Random isotopes in a harmonic ruby lattice: the zero-point energy

Atoms of mass 1 on the infinite ruby lattice (the 3.4.6.4 tiling) have one displacement x each. A site has 2 hexagon bonds and 2 triangle bonds. A bond costs ½K(x_i − x_j)², with K = 1 (hexagon) and 2 (triangle). Independently, with probability 1/3, each atom has its mass multiplied by 1/9.
Bound the quantum ground-state energy per atom, e, with ħ = 1.

Bounds and ranges, including those in percent, are rounded outwards (lower ends down, upper ends up). Gaps and other percentages come from the printed bounds.

Let ξ = 1 or 9 be the factor on an atom's inverse mass, so that ξ_k = ⟨ξᵏ⟩ = 11/3, 83/3, 731/3, 6563/3, 59051/3. With D the force-constant matrix in mass-weighted coordinates, e = ½ tr √D per atom. This is 1.1581 to 1.1583 if every ξ = 1, and 3.4745 to 3.4747 if every ξ = 9. It is jointly concave in the ξ's and, as a trace norm, jointly convex in their square roots. By Jensen's inequality, the uniform crystal with ξ = 11/3 gives e ≤ 2.218, and that with ξ = 25/9 = ⟨√ξ⟩² gives e ≥ 1.930. The latter is also the energy of two pure domains, up to rounding.

At most μ₀ = 1 mode per atom can have ω > 0. The moments μ_k = tr Dᵏ per atom are sums over closed walks on the atoms. Staying has the weight 6/m, and stepping along a bond −K/m. Using one atom j times brings a factor ξ_j:
μ₁ = 6ξ₁ = 22
μ₂ = 36ξ₂ + 10ξ₁² = 10174/9
μ₃ = 216ξ₃ + 180ξ₁ξ₂ − 16ξ₁³ = 1892788/27
μ₄ = 1296ξ₄ + 1440ξ₁ξ₃ + 754ξ₂² − 252ξ₁²ξ₂ + 16ξ₁⁴ = 373254358/81
μ₅ = 7776ξ₅ + 10800ξ₁ξ₄ + 11820ξ₂ξ₃ − 900ξ₁²ξ₃ − 1220ξ₁ξ₂² + 320ξ₁³ξ₂ − 80ξ₁⁵ ≈ 3.133866×10⁸

Now 2e sums ω over the modes, and μ_k sums ω²ᵏ. By Hölder's inequality, e ≤ ½√(μ₀μ₁) ≤ 2.3453 and e ≥ ½√(μ₁³/μ₂) ≥ 1.5345. Polynomials that are nonnegative for ω ≥ 0 and have no odd power beyond ω, summed over the modes, do better:
(ω − 3)²(ω − 8)²(ω² + 22ω + 145) = ω⁶ − 170ω⁴ + 13465ω² − 63888ω + 83520 ≥ 0, so 127776e ≤ 83520μ₀ + 13465μ₁ − 170μ₂ + μ₃, or e ≤ 2.0167.
ω(ω − 4)²(ω − 8)²(11ω³ + 264ω² + 2224ω + 6912) = 11ω⁸ − 1824ω⁶ + 105216ω⁴ − 3031040ω² + 7077888ω ≥ 0, so 14155776e ≥ 3031040μ₁ − 105216μ₂ + 1824μ₃ − 11μ₄, or e ≥ 1.7605.

Such polynomials with n double roots need the moments up to μ_2n, and the best roots are Gauss nodes. The moments are exact, from an expansion in the fluctuations of ξ with the listed number of terms.
n | μ_2n/μ_(2n−1) | terms | e ≥ | e ≤ | gap/upper bound | seconds from n − 1 to n
2 | 65.7 | 196 | 1.764 | 2.010 | 12% | 0.003
3 | 69.8 | 1067 | 1.883 | 1.977 | 4.8% | 0.004
4 | 72.3 | 5391 | 1.908 | 1.966 | 3.0% | 0.01
5 | 74.1 | 25689 | 1.917 | 1.957 | 2.0% | 0.06
6 | 75.4 | 120293 | 1.9303 | 1.9529 | 1.2% | 0.3
8 | 77.0 | 2529769 | 1.9394 | 1.9507 | 0.58% | 7
In all, 1.9394 ≤ e ≤ 1.9507.

The random mixture lies 0.4% to 1.1% above two pure domains, so zero-point motion strictly favours demixing. At other probabilities, with n = 7 or the domains for the lower bound:
probability | μ₁ | μ₂ | e ≥ | e ≤ | excess over domains
0.1 | 10.8 | 356.4 | 1.3897 (domains) | 1.3997 | at most 0.72%
0.25 | 18 | 846 | 1.7401 | 1.7557 | 0.1% to 1.1%
0.5 | 30 | 1726 | 2.3248 | 2.3405 | 0.3% to 1.1%
0.75 | 42 | 2686 | 2.9033 | 2.9148 | 0.2% to 0.7%
0.9 | 49.2 | 3300.4 | 3.2454 | 3.2531 | 0.07% to 0.32%